A renormalized lower bound for a spin-½ chain with YIY, XX, XZ and ZX terms

Each site n ∈ ℤ has a spin ½, with Pauli matrices Xₙ, Yₙ, Zₙ, and

H = Σₙ [YₙYₙ₊₂ − 0.75 XₙXₙ₊₁ + XₙZₙ₊₁ + ZₙXₙ₊₁].

Bound the ground-state energy per site, e, by consistent marginals that a matrix-product tensor compresses.

Bounds are rounded outwards (lower ones down, upper ones up). Gaps come from the printed numbers.

Take the matrix-product state with A(↑) = [[10, −2], [2, −5]] and A(↓) = [[−5, −3], [3, 2]]. On the entries 11, 12, 22 of a symmetric M, its transfer map M → ΣAMAᵀ is [[125, −10, 13], [5, −73, 4], [13, −8, 29]], with leading eigenvalue 126.43. Contracting with the left and right fixed points [[0.884, −0.024], [−0.024, 0.116]] and [[0.884, 0.024], [0.024, 0.116]] (shown rounded) gives ⟨YₙYₙ₊₂⟩ = −0.0640, ⟨XₙXₙ₊₁⟩ = 0.5534, ⟨XₙZₙ₊₁⟩ = −0.5451 and ⟨ZₙXₙ₊₁⟩ = −0.5451, so e ≤ −1.5692. Bond dimension χ = 48 gives e ≤ −1.6258. The best product state found has −1.4430, which puts the correlation energy at about 0.1828. Gaps to −1.6258, in brackets below, are fractions of that.

Minimizing the energy over density matrices of a window whose left and right marginals agree gives e ≥ −1.888 on 3 sites (143%), −1.888 on 4 (143%), −1.676 on 5 (27%), −1.659 on 6 (18%) and −1.655 on 7 (16%), the last in 2 s.

Beyond six sites, keep only ω = (1⊗W⊗1)ρ(1⊗W⊗1)ᵀ, of side 4χ², where W sends the inner spins to the product of their matrices: ↑↑ → [[96, −10], [10, 21]], ↑↓ → [[−56, −34], [−25, −16]], ↓↑ → [[−56, 25], [34, −16]], ↓↓ → [[16, 9], [−9, −5]], and so on. If R and L multiply in one more spin's matrix on the right and on the left, the next length's ω′ ⪰ 0 has tr_right ω′ = (1⊗R)ω(1⊗R)ᵀ and tr_left ω′ = (L⊗1)ω(L⊗1)ᵀ. The true state meets all these conditions whatever the tensor, so each entry below is a lower bound on e. A column ends when it stalls, closes the gap or grows costly.

sites | side of ρ | the tensor above | a χ = 3 tensor with energy −1.611 | a χ = 4 tensor with energy −1.6250
8 | 256 | −1.658 (18%), 0.2 s | −1.655 (16%), 0.4 s | −1.655 (16%), 2 s
12 | 4096 | −1.657 (17%), 0.2 s | −1.648 (12%), 1 s | −1.6333 (4.1%), 10 s
16 | 65536 | −1.656 (17%), 0.3 s | −1.648 (12%), 2 s | −1.6303 (2.5%), 18 s
24 | 2²⁴ | not run | not run | −1.6297 (2.1%), 34 s

Compression leaves a gap of 0.0039 at best in this table, 7.5 times smaller than the 0.0292 of seven full sites. A random χ = 2 tensor gives −1.658 (18%) on 12 sites. Altogether −1.6297 ≤ e ≤ −1.6258. The lower bound comes from the table's entry for 24 sites and χ = 4, and the upper from the state with χ = 48, by separate certificates that are not printed.

uncertified mean | optimum on 24 sites, χ = 4 | a trial state of large χ
YₙYₙ₊₂ | −0.2233 | −0.2094
XₙXₙ₊₁ | 0.4824 | 0.4924
XₙZₙ₊₁ | −0.5223 | −0.5236
ZₙXₙ₊₁ | −0.5223 | −0.5236